Quenched free energy of a disordered antiferromagnetic Ising chain in a field

Ising spins ± sit on an infinite chain. A step adds a spin, with weight x if it differs from the last one, times u if it is +. Steps are independently of type A with u = 3 or B with u = 2, equally likely, and x = 2 throughout. Bound γ = lim ⟨ln Z⟩/N = −βf per step.

Bounds are rounded outwards (lower ones down, upper ones up), as are the least and greatest ratios below. Gaps come from the printed numbers.

The state is the last spin, + or −. From the old state (row) to the new (column), the transfer matrices are A = [3 2; 6 1] and B = [2 2; 4 1].

By Jensen, averaging Z itself bounds γ from above: (1/2)A + (1/2)B = [5 4; 10 2]/2 has the characteristic polynomial 2λ² − 7λ − 15 and top eigenvalue 5, so γ ≤ 1.6095. Multiplying each type's matrix by some c > 0 only adds ⟨ln c⟩ to γ, but can improve this annealed bound (Morita). Annealing shifts the types' frequencies to 0.562 and 0.438, and c = (7, 9) counters that. It gives [39 32; 78 16]/2, with eigenvalue (55 + √10513)/4 ≈ 39.3832, and subtracting (1/2) ln 7 + (1/2) ln 9 leaves γ ≤ 1.6018. Such weights on runs of 2, 3 and 4 steps give 1.6017676, 1.6017672 and 1.6017671. From below, ln Z is convex in the entries' logarithms, so each entry may be replaced by its geometric mean: [2.44949 2; 4.89898 1] has eigenvalue 4.93772, and γ ≥ 1.5969.

End the product of matrices with the column e = (3, 4), which doesn't change γ. A step M after the k steps W multiplies Z by a weighted mean of the ratios of WMe's components to We's, whatever came earlier. So the mean logarithms of the least and greatest ratio bound γ.
k = 0: Ae = (17, 22): 11/2 to 17/3; Be = (14, 16): 4 to 14/3. So (1/2) ln(11/2) + (1/2) ln 4 ≤ γ ≤ (1/2) ln(17/3) + (1/2) ln(14/3), or 1.545 ≤ γ ≤ 1.638.
k = 1: AAe = (95, 124): 95/17 to 62/11; ABe = (74, 100): 74/17 to 50/11; BAe = (78, 90): 39/7 to 45/8; BBe = (60, 72): 30/7 to 9/2. So (1/4) ln(95/17) + (1/4) ln(74/17) + (1/4) ln(39/7) + (1/4) ln(30/7) ≤ γ ≤ (1/4) ln(62/11) + (1/4) ln(50/11) + (1/4) ln(45/8) + (1/4) ln(9/2), or 1.591 ≤ γ ≤ 1.619.
k = 2: AAAe = (533, 694): 347/62 to 533/95; AABe = (422, 544): 136/31 to 422/95; ABAe = (414, 558): 279/50 to 207/37; ABBe = (324, 432): 108/25 to 162/37; BAAe = (438, 504): 28/5 to 73/13; BABe = (348, 396): 22/5 to 58/13; BBAe = (336, 402): 67/12 to 28/5; BBBe = (264, 312): 13/3 to 22/5. So 1.5967 ≤ γ ≤ 1.6050.
k = 3: AAAAe = (2987, 3892): 5.604 to 5.609; AAABe = (2354, 3076): 4.416 to 4.433; AABAe = (2358, 3042): 5.587 to 5.592; AABBe = (1836, 2376): 918/211 to 297/68; ABAAe = (2322, 3132): 129/23 to 174/31; ABABe = (1836, 2484): 102/23 to 138/31; ABBAe = (1812, 2418): 151/27 to 403/72; ABBBe = (1416, 1896): 118/27 to 79/18; BAAAe = (2454, 2826): 409/73 to 157/28; BAABe = (1932, 2232): 322/73 to 31/7; BABAe = (1944, 2214): 162/29 to 123/22; BABBe = (1512, 1728): 126/29 to 48/11; BBAAe = (1884, 2256): 157/28 to 376/67; BBABe = (1488, 1788): 31/7 to 298/67; BBBAe = (1476, 1746): 123/22 to 291/52; BBBBe = (1152, 1368): 48/11 to 57/13. The unrounded ratios give 1.6008 ≤ γ ≤ 1.6033.

Gaps are relative to the plain annealed bound's excess over the last row's midpoint, 0.0077.
k | sequences | γ ≥ | γ ≤ | gap | time
3 | 16 | 1.6008 | 1.6033 | 32% | <0.01 s
4 | 32 | 1.60131 | 1.60206 | 9.7% | <0.01 s
5 | 64 | 1.60168 | 1.60191 | 3.0% | <0.01 s
6 | 128 | 1.601726 | 1.601793 | 0.87% | <0.01 s
7 | 256 | 1.601759 | 1.601780 | 0.27% | <0.01 s
8 | 512 | 1.6017634 | 1.6017694 | 0.078% | <0.01 s
10 | 2,048 | 1.60176676 | 1.60176730 | 0.0070% | 0.01 s

The periodic chain AB = [14 8; 16 13] grows at 1.6059 per step, above γ. Long pure stretches, with eigenvalues 2 + √13 and (3 + √33)/2, give 1.5995, below γ.